Ground-state bootstrap of an anharmonic well in a magnetic field

A spinless particle of unit mass and charge moves in ℝ², with ħ = 1, in a uniform field B = 2 across the plane. H = ½(p − A)² + V, with A = ½B(−y, x) and
  V = 0.5x⁴ − 0.5y² + y⁴ + x²y² − 0.25y³.
Bound the ground energy E₀ on both sides.

Bounds, including those on V and trial energies, are rounded outwards (lower ones down, upper ones up). Widths, growth factors and percentages come from the printed numbers, and keep two significant digits.

Expanded,
  H = 0.5p_x² + 0.5p_y² − xp_y + yp_x + 0.5x⁴ + x²y² + y⁴ − 0.25y³ + 0.5x².
Means are averaged over the symmetry x → −x with complex conjugation. The equations of motion are
  i[H, x] = p_x + y
  i[H, y] = p_y − x
  i[H, p_x] = p_y − 2x³ − 2xy² − x
  i[H, p_y] = −p_x − 2x²y − 4y³ + 0.75y²
and stationarity gives
  O = x: ⟨p_x⟩ + ⟨y⟩ = 0
  O = p_y: −⟨p_x⟩ − 2⟨x²y⟩ − 4⟨y³⟩ + 0.75⟨y²⟩ = 0
  O = xy: ⟨xp_y⟩ + ⟨yp_x⟩ − ⟨x²⟩ + ⟨y²⟩ = 0
  O = xp_x: ⟨p_x²⟩ + ⟨xp_y⟩ + ⟨yp_x⟩ − 2⟨x⁴⟩ − 2⟨x²y²⟩ − ⟨x²⟩ = 0
  O = yp_y: ⟨p_y²⟩ − ⟨xp_y⟩ − ⟨yp_x⟩ − 2⟨x²y²⟩ − 4⟨y⁴⟩ + 0.75⟨y³⟩ = 0
No operator lowers the ground energy, so ⟨O†[H, O]⟩ ≥ 0:
  O = x − iy: −⟨xp_y⟩ + ⟨yp_x⟩ + ⟨x²⟩ + ⟨y²⟩ + 1 ≥ 0
  O = p_x + ip_y: −⟨p_x²⟩ − ⟨p_y²⟩ + 2⟨x³p_y⟩ − 2⟨x²yp_x⟩ + 2⟨xy²p_y⟩ − 4⟨y³p_x⟩ + 0.75⟨y²p_x⟩ + ⟨xp_y⟩ + 4⟨x²⟩ + 7⟨y²⟩ − 0.75⟨y⟩ + 0.5 ≥ 0
  O = p_x − ip_y: ⟨p_x²⟩ + ⟨p_y²⟩ − 2⟨x³p_y⟩ + 2⟨x²yp_x⟩ − 2⟨xy²p_y⟩ + 4⟨y³p_x⟩ − 0.75⟨y²p_x⟩ − ⟨xp_y⟩ + 4⟨x²⟩ + 7⟨y²⟩ − 0.75⟨y⟩ + 0.5 ≥ 0
  O = p_x − ix: −⟨p_x²⟩ + ⟨xp_y⟩ − ⟨yp_x⟩ − 2⟨x⁴⟩ − 2⟨x²y²⟩ + 2⟨x²⟩ + ⟨y²⟩ + 1 ≥ 0
  O = p_y − iy: −⟨p_y²⟩ + ⟨xp_y⟩ − ⟨yp_x⟩ − 2⟨x²y²⟩ − 4⟨y⁴⟩ + 0.75⟨y³⟩ + ⟨x²⟩ + 6⟨y²⟩ − 0.75⟨y⟩ + 0.5 ≥ 0
Products of x and p are Weyl-ordered.

The lowest Landau level and V ≥ −0.105, which a sum of squares proves, give E₀ ≥ 0.895. With mixed moments, H equals 1.16 + v†Gv, where the positive pivots of G's Gaussian elimination show that it is a sum of squares:
  v = (ip_y, p_x, y², x², y, ix, 1), G = [0.5, 0.337, 0.009, 0.05, 0.711, −0.5, −0.045; 0.337, 0.5, 0, 0, 0.5, −0.768, 0; 0.009, 0, 1, 0.5, −0.125, 0.001, −0.518; 0.05, 0, 0.5, 0.5, 0, 0.003, −0.342; 0.711, 0.5, −0.125, 0, 1.036, −0.743, 0.009; −0.5, −0.768, 0.001, 0.003, −0.743, 1.184, −0.003; −0.045, 0, −0.518, −0.342, 0.009, −0.003, 0.319], pivots ≈ 0.50, 0.27, 1.0, 0.24, 0.0045, 0.0030, 0.021
So E₀ ≥ 1.16.

By themselves, squares O†O with O above weight 2 add nothing, since their leading terms can't cancel. They count in the rows that impose both ⟨O†O⟩ ≥ 0 and ⟨O†[H, O]⟩ ≥ 0. The weights are 1 for x and y and 2 for each momentum. The table has the least and greatest ⟨H⟩ that the constraints allow, for all O up to a weight, from exactly checked semidefinite duals. The width between them is relative to E₀ − min V ≈ 1.54.

constraints | free moments | lower | upper | width | seconds
squares only | 16 | 1.18 | none | — | 0.01
both, weight 2 | 13 | 1.18 | 1.81 | 0.41 | 0.02
both, weight 3 | 27 | 1.4337 | 1.464 | 0.020 | 0.06
both, weight 4 | 43 | 1.435925 | 1.43612 | 1.3×10⁻⁴ | 0.3
both, weight 5 | 70 | 1.43593665 | 1.43593694 | 1.9×10⁻⁷ | 1

A trial state with 46 oscillator states a mode gives E₀ ≤ 1.43593668. With constraints left out at weight 4, each bound's distance from the opposite end of the best interval, [1.43593665, 1.43593668], grows by the factor in brackets:

restriction | lower | upper
momenta appear in no product | 1.419 (×1500) | 1.81 (×2000)
no product of two momenta | 1.435848 (×7.6) | 1.43631 (×2.0)
no O above weight 2 mixes variables | 1.4326 (×290) | 1.4451 (×50)
⟨O†[H, O]⟩ ≥ 0 only to weight 3, stationarity kept | 1.4337 (×190) | 1.464 (×150)
⟨O†O⟩ only to weight 3 | 1.43496 (×84) | 1.4418 (×32)

With ⟨H⟩ at most the trial state's energy, the constraints bound other means, beside uncertified values.

mean of | certified at weight 4 | an optimum with squares only
L = xp_y − yp_x | [0.006530, 0.006579] | 0.0080
x² + y² | [0.56193, 0.56202] | 0.68
y | [0.07554, 0.07570] | 0.069
x² − y² | [0.01092, 0.01109] | −0.052
(x² + y²)² | [0.58830, 0.58840] | 0.47

The trial states (x + iy)ᵐ exp(−(x² + y²)/4v) have energies
  m = 0: 0.25/v + 0.5v + 5.5v² ≤ 1.462 at v = 0.27
  m = 1: 0.5/v − 1 + v + 16.5v² ≤ 2.274 at v = 0.24
At B = 0, weight 4 and a trial state put the ground energy in [1.140619, 1.140641], so the diamagnetic shift is in [0.2952956, 0.2953177]. Keeping the zero-field state adds B²⟨x² + y²⟩/8 ≈ 0.3179, which is 7.6% above the shift's upper bound. In other fields, at weight 4:

B | E₀ | ⟨xp_y − yp_x⟩
1 | [1.21798, 1.21852] | [0.0031, 0.0035]
3 | [1.760621, 1.760679] | [0.0101, 0.0104]
4 | [2.155617, 2.155636] | [0.0150, 0.0152]